Quantum free energy of a well with a radial quartic term at T = 1

With ħ and Boltzmann's constant 1, H = (p_x² + p_y²)/2 + V on the whole plane, and V = y² + (x² + y²)². Bound F = −T ln Z, where Z = tr e^(−H/T).

Bounds are rounded outwards (lower ones down, upper ones up), and the gaps between them come from the printed numbers, unless stated otherwise.

Expanded, V = x⁴ + 2x²y² + y⁴ + y².

Take a Gaussian state centred at 0 with covariances [5/16, 0; 0, 1/4] in position and [5/4, 0; 0, 3/2] in momentum. By Wick, ⟨x⁴⟩ = 75/256, ⟨x²y²⟩ = 5/64, ⟨y⁴⟩ = 3/16 and ⟨y²⟩ = 1/4, so ⟨H⟩ = 11/8 + 75/256 + 5/32 + 3/16 + 1/4 = 579/256. The covariances' product has eigenvalues (n + ½)² = 3/8, 25/64, and those Bose occupations give the entropy S = Σ[(n + 1)ln(n + 1) − n ln n] ≈ 0.75654. Any state has ⟨H⟩ − TS ≥ F (Gibbs–Bogoliubov), so F ≤ 1.5052.

Oscillator states |n,m⟩ of frequencies 2 and 5/2 have ⟨H⟩ = (3/8)n² + (2/5)nm + (6/25)m² + (63/40)n + (209/100)m + 693/400, whose lowest values are 1.733, 3.683, 4.063, 6.383, 6.413, 6.873. By Peierls's inequality their Boltzmann factors sum to at most Z, so all those with n, m ≤ 17 together give F ≤ 1.4970.

From below, V = (4/3)x² + (7/3)y² − 4/9 + P with P = (x² + y² − 2/3)² ≥ 0. Dropping P lowers every level, and leaves a harmonic well with floor −4/9 and ω² = 8/3, 14/3. The floor plus Σ T ln(2 sinh(ω/2T)), about −0.44444 + 0.59916 + 0.95762, gives F ≥ 1.1123.

Golden–Thompson, tr e^(A+B) ≤ tr e^A e^B, puts F above its classical value: Z ≤ (T/2π) ∫e^(−V/T). The first factor is 0.15915, and interval arithmetic puts the integral at most 2.1967, so F ≥ 1.0509.

Jensen's inequality for paths about their centroid (Feynman–Hibbs) smears V with variance 1/(12T) = 1/12 into x⁴ + 2x²y² + y⁴ + (2/3)x² + (5/3)y² + 5/36. The same formula then bounds Z from below, with an integral of at least 1.41781, so F ≤ 1.4888.

Another split, picked for its gap in a larger basis, is V = 5x² + 6y² − 25/4 + P with P = (x² + y² − 5/2)². Now keep P, and let Π project on the harmonic well's states of few quanta. The levels of ΠHΠ bound F from above. Replacing P by the smaller PΠ(ΠPΠ)⁻¹ΠP (Bazley–Fox) bounds it from below, and changes only finitely many harmonic levels, so the rest sum exactly. Gaps are relative to the estimated mean energy above V's minimum, Δ ≈ 2.24.
quanta | states | F ≥ | F ≤ | gap/Δ | time
1 | 3 | 1.039 | 1.775 | 33% | <0.01 s
2 | 6 | 1.416 | 1.533 | 5.2% | <0.01 s
4 | 15 | 1.4617 | 1.4637 | 0.089% | <0.01 s
6 | 28 | 1.46193 | 1.46253 | 0.027% | <0.01 s
8 | 45 | 1.462011 | 1.462031 | 0.00089% | <0.01 s
12 | 91 | 1.4620137 | 1.4620140 | 1.3×10⁻⁵% | 0.03 s
With 15 states the first levels lie in [1.7124, 1.7133], [3.604, 3.608], [4.023, 4.026], [5.967, 5.977], [6.193, 6.200], [6.760, 6.767]. With the first split, 45 states would leave an unrounded gap of 0.057% of Δ. That split's harmonic bound beats the first row's lower bound.

These are the bounds on F over a range of temperatures, with each simple method's parameters chosen anew.
T | harmonic: F ≥ | classical: F ≥ | 91 states | Gaussian: F ≤ | Peierls: F ≤ | Hibbs: F ≤
2 | −0.389 | −0.101 | [0.181, 0.182] | 0.287 | 0.256 | 0.189
1 | 1.112 | 1.050 | [1.462, 1.463] | 1.506 | 1.497 | 1.489
1/2 | 1.432 | 1.084 | [1.696, 1.697] | 1.719 | 1.718 | 1.821
1/4 | 1.462 | 0.825 | [1.712, 1.713] | 1.733 | 1.730 | 2.386